3-state Potts model on the lattice of corner-sharing octahedra, with J₁, J₂ and J₂′

The infinite lattice of corner-sharing octahedra consists of the integer points (x, y, z) with exactly one odd coordinate, with metric R² = x² + y² + z². Each site has one of 3 colours s, and H = Σ J δ(sᵢ, sⱼ), counting each pair once, with couplings labelled by symmetry class.

class | R² | example | pairs per site
1 | 2 | (1,0,0) to (0,1,0) | 4
2 | 4 | (0,1,0) to (2,1,0), ends share 2 class-1 neighbours | 2
2′ | 4 | (−1,0,0) to (1,0,0), ends share 4 class-1 neighbours | 1

Bound the ground-state energy per site, E₀, for (J₁, J₂, J₂′) = (5, 3, 3), (8, −6, 9), (−4, 3, 3) and (2, 1, −1).

With spatial averages P = ⟨δ(sᵢ, sⱼ)⟩, the energy per site is E = 4J₁P₁ + 2J₂P₂ + J₂′P₂′. An inequality that holds in every state of a small cluster can be averaged over all the cluster's symmetry images. That makes it a linear constraint on these moments in any configuration, periodic or not. Below, a, b, c, … are the values on a cluster's sites, in order, and brackets give the classes of their pairs. Each step adds a constraint that the last optimum violates, and minimizes E again. The steps were picked from a wider search, with the final certificate known.

For (5, 3, 3), E = 20P₁ + 6P₂ + 3P₂′. Term by term, E ≥ 0 at the moments (P₁, P₂, P₂′) = (0, 0, 0).
On the square a (1,0,0), b (0,1,0), c (2,1,0), d (1,2,0) [ab, ac, bd, cd in class 1; ad, bc in 2], unit weights give ⟨Σ N²⟩ = 4 + 8P₁ + 4P₂ ≥ 4+1+1, or L₁ = −1 + 4P₁ + 2P₂ ≥ 0. Here N is the total weight of the sites of one colour, and 3 integers with a given sum have the least Σ N² when as equal as possible. It was −1 at the last optimum; now linear programming gives E ≥ 3 at (0, 1/2, 0).
On the tetrahedron a (−1,0,0), b (1,0,0), c (0,1,0), d (0,0,1) [ac, ad, bc, bd, cd in 1; ab in 2′], unit weights give ⟨Σ N²⟩ = 4 + 10P₁ + 2P₂′ ≥ 4+1+1, or L₂ = −1 + 5P₁ + P₂′ ≥ 0. It was −1; now E ≥ 23/5 at (1/5, 1/10, 0).
On the square a (0,−1,0), b (−1,0,0), c (1,0,0), d (0,1,0) [ab, ac, bd, cd in 1; ad, bc in 2′], unit weights give ⟨Σ N²⟩ = 4 + 8P₁ + 4P₂′ ≥ 4+1+1, or L₃ = −1 + 4P₁ + 2P₂′ ≥ 0. It was −1/5; now E ≥ 29/6 at (1/6, 1/6, 1/6).
On a (0,−1,0), b (−1,0,0), c (1,0,0), d (0,1,0), e (0,0,1) [ab, ac, ae, bd, be, cd, ce, de in 1; ad, bc in 2′], unit weights give ⟨Σ N²⟩ = 5 + 16P₁ + 4P₂′ ≥ 4+4+1, or L₄ = −1 + 4P₁ + P₂′ ≥ 0. It was −1/6; now E ≥ 5 at (1/4, 0, 0).
The certificate is E − 5 = 2L₁ + 3L₄ + 2P₂, in which no term is negative. From above, a search of periodic cells suggests colour 1 at (0,0,1), (0,1,2); colour 2 at (1,0,2), (0,0,3); otherwise colour 3, with periods (2,2,0), (2,0,2), (0,2,2) (6-site cell). Per cell 6 of 24, 0 of 12 and 0 of 6 pairs are alike, which matches the optimum, so E₀ = 5.
Relative to the ordering energy (a uniformly random configuration’s energy minus this one’s), 29/3 − 5 = 14/3, the gap went 107%, 43%, 8.6%, 3.6%, 0, and dropping one constraint reopens it to 43% (L₁) or 3.6% (L₄). For general couplings the multipliers are J₁ − J₂′ on L₁, J₂′ on L₄ and 2J₂ + 2J₂′ − 2J₁ on P₂. Varying J₂ alone, the proof holds for J₂ ≥ 2. Below 2 the structure is beaten by colour 1 at (1,0,−2), (0,1,0), (2,1,0), (0,3,0), (1,0,2), (3,0,2), (1,2,2), (0,1,4); colour 2 at (0,0,−1), (1,2,0), (0,0,1), (2,0,1), (2,1,2), (0,3,2), (0,2,3), (1,0,4); otherwise colour 3, with periods (4,0,0), (0,4,0), (2,2,4) (24-site cell), with moments (1/12, 1/3, 2/3).

For (8, −6, 9), E = 32P₁ − 12P₂ + 9P₂′. With L₁ to L₄, E ≥ −4 at (1/4, 1, 0).
The certificate is E + 4 = 8L₄ + 12(1 − P₂) + P₂′. Take colour 1 at (0,1,0), (2,1,0), (0,0,1), (2,0,1), (0,2,1), (2,2,1), (0,1,2), (2,1,2); colour 2 at (1,0,0), (1,2,0), (0,3,0), (2,3,0), (1,0,2), (1,2,2), (0,3,2), (2,3,2); otherwise colour 3, with periods (4,0,0), (0,4,0), (0,0,4) (24-site cell). Per cell 24 of 96, 48 of 48 and 0 of 24 pairs are alike, which matches the optimum, so E₀ = −4.
Relative to the ordering energy, 29/3 + 4 = 41/3, dropping one constraint reopens the gap to 8.5% (L₄). As P₁ = 1/4 + (1/4)L₄ − (1/4)P₂′, any configuration within ε of E₀ has 1/4 − (1/4)ε ≤ P₁ ≤ 1/4 + (1/32)ε.

For (−4, 3, 3), E = −16P₁ + 6P₂ + 3P₂′. With L₁ to L₄, E ≥ −16 at (1, 0, 0).
On (1,0,0), (0,1,0), (2,1,0) [ab, ac in 1; bc in 2], weights −1, 1, 1 give ⟨Σ N²⟩ = 3 − 4P₁ + 2P₂ ≥ 1, or L₅ = 1 − 2P₁ + P₂ ≥ 0. It was −1; now E ≥ −10 at (1, 1, 0).
On (−1,0,0), (1,0,0), (0,1,0) [ac, bc in 1; ab in 2′], weights 1, 1, −1 give ⟨Σ N²⟩ = 3 − 4P₁ + 2P₂′ ≥ 1, or L₆ = 1 − 2P₁ + P₂′ ≥ 0. It was −1; now E ≥ −8 at (1/2, 0, 0).
The certificate is E + 8 = 6L₅ + 2L₆ + P₂′. Take colour 1 where x − y − z ≡ 1 mod 4; otherwise colour 2 (6-site cell). Per cell 12 of 24, 0 of 12 and 0 of 6 pairs are alike, which matches the optimum, so E₀ = −8.
Relative to the ordering energy, −7/3 + 8 = 17/3, the gap went 141%, 35%, 0, and dropping one constraint reopens it to 88% (L₅) or 35% (L₆). The simpler choice of colour 1 everywhere has moments (1, 1, 1), so the certificate's nonzero term is P₂′ = 1, and it lies 1 above the lower bound.

For (2, 1, −1), E = 8P₁ + 2P₂ − P₂′. With L₁ to L₆, E ≥ 0 at (0, 1/2, 1).
On a (1,0,0), b (0,1,0), c (2,1,0), d (1,2,0), e (0,0,1), f (2,0,1), g (0,2,1), k (2,2,1), l (1,0,2), m (0,1,2), o (2,1,2), p (1,2,2), with [ab] for δ(a, b), add these lines, whose means follow the arrows:
  2([ab] + [ac] + [ae] + [af] + [bd] + [be] + [bg] + [cd] + [cf] + [ck] + [dg] + [dk] + [el] + [em] + [fl] + [fo] + [gm] + [gp] + [ko] + [kp] + [lm] + [lo] + [mp] + [op]) → 48P₁
  [ad] + [al] + [bc] + [bm] + [co] + [dp] + [ef] + [eg] + [fk] + [gk] + [lp] + [mo] → 12P₂
Over 3¹² states the least sum is 8, so L₇ = −2 + 12P₁ + 3P₂ ≥ 0. It was −1/2; now E ≥ 1/3 at (0, 2/3, 1).
The certificate is E − 1/3 = (2/3)L₇ + (1 − P₂′). Take colour 1 where 2x + z ≡ 0 mod 4; colour 2 for 2; otherwise colour 3 (6-site cell). Per cell 0 of 24, 8 of 12 and 6 of 6 pairs are alike, which matches the optimum, so E₀ = 1/3.
Relative to the ordering energy, 3 − 1/3 = 8/3, the gap went 13%, 0, and dropping one constraint reopens it to 13% (L₇). For general couplings the multipliers are 2J₂/3 on L₇, 4J₁ − 8J₂ on P₁ and −J₂′ on (1 − P₂′). Varying J₂ alone, the proof holds for 0 ≤ J₂ ≤ 1. Below 0 the structure is beaten by colour 1 at (1,0,0); colour 2 at (0,0,1); otherwise colour 3, with periods (2,0,0), (0,2,0), (0,0,2) (3-site cell), with moments (0, 1, 1).

The searches whose results were kept took 0.7 s.